Frustrating spins 1/2 on a 12-site fragment of the face-centred cubic lattice

All 12 sites have spin s = 1/2. H = Σ J Sᵢ·Sⱼ over 21 bonds:
J = 1 on 1–2, 1–6, 1–8, 2–5, 2–7, 3–9, 4–7, 4–10, 5–8, 5–12, 6–9, 6–11, 7–12, 8–11, 11–12
J = x on 1–5, 2–8, 5–7, 5–11, 6–8, 8–12
As x rises from 0, bound the first point x* at which the ground state's total spin changes.

Bounds are rounded outwards (lower ones down, upper ones up), and the intercepts and slopes of the states' lines are rounded up.

Write H = A + xB. For x ≤ 0, Lieb–Mattis applies to the sublattices {1,5,7,9,10,11} and {2,3,4,6,8,12}, of spins 6×1/2 = 3 and 6×1/2 = 3, so S = 0. Let E be the lowest energy with S = 0, and F that of the other 6 sectors. Certified diagonalization (<0.1 s) gives, at x = 0:
S | multiplets | energy ≥ | slope ⟨B⟩ ≤
0 | 132 | −6.231 | 1.295
1 | 297 | −5.728 | 1.300
2 | 275 | −4.730 | 1.298
3 | 154 | −3.406 | 1.307
The 3 sectors left out have energy ≥ −1.593.

Split B into solvable pieces, with S(…) summing spins:
  S₅·S(1,7,11) ≥ −(1/2)×(3/2 + 1) = −1.25; likewise S₈·S(2,6,12)
So B ≥ −2×1.25 = −2.5. By Weyl, F ≥ −5.728 − 2.5x while E's state at x = 0 gives E ≤ −6.23 + 1.295x, so x* ≥ 0.502/3.795 ≥ 0.132.

E and F are concave, so they lie above their chords and below their states' lines ⟨A⟩ + x⟨B⟩. The spin holds while one of E's lines is under F's chords, and has changed once one of F's lines is under E's chords.
x = 2: E ≥ −8.266 with line −3.427 − 2.418x, and F ≥ −7.658 (S = 1) with line −2.803 − 2.427x.
  −6.23 + 1.295x minus F's chord is −0.502 at 0 and 4.018 at 2, so x* ≥ 2×0.502/4.52 ≥ 0.22.
x = 1: E ≥ −5.888 with line −3.574 − 2.312x, and F ≥ −5.284 (S = 1) with line −3.018 − 2.264x.
  −6.23 + 1.295x minus F's chord is −0.502 at 0 and 0.349 at 1, so x* ≥ 1×0.502/0.851 ≥ 0.58.
x = 0.5: E ≥ −5.631 with line −6.155 + 1.051x, and F ≥ −5.112 (S = 1) with line −5.675 + 1.128x.
  [0.5, 1] is safe: at worst, where two of E's lines meet at 2.581/3.363, −5.348 < −5.205.
  [1, 2] is safe: at worst, where two of E's lines meet at 0.147/0.106, −6.780 < −6.203.

So S = 0 for every x up to 2, and x* is larger, if it exists. Classical spins start to cant near 0.586. Further diagonalization finds a ground state with S = 0 at x = 3, 5 and 10.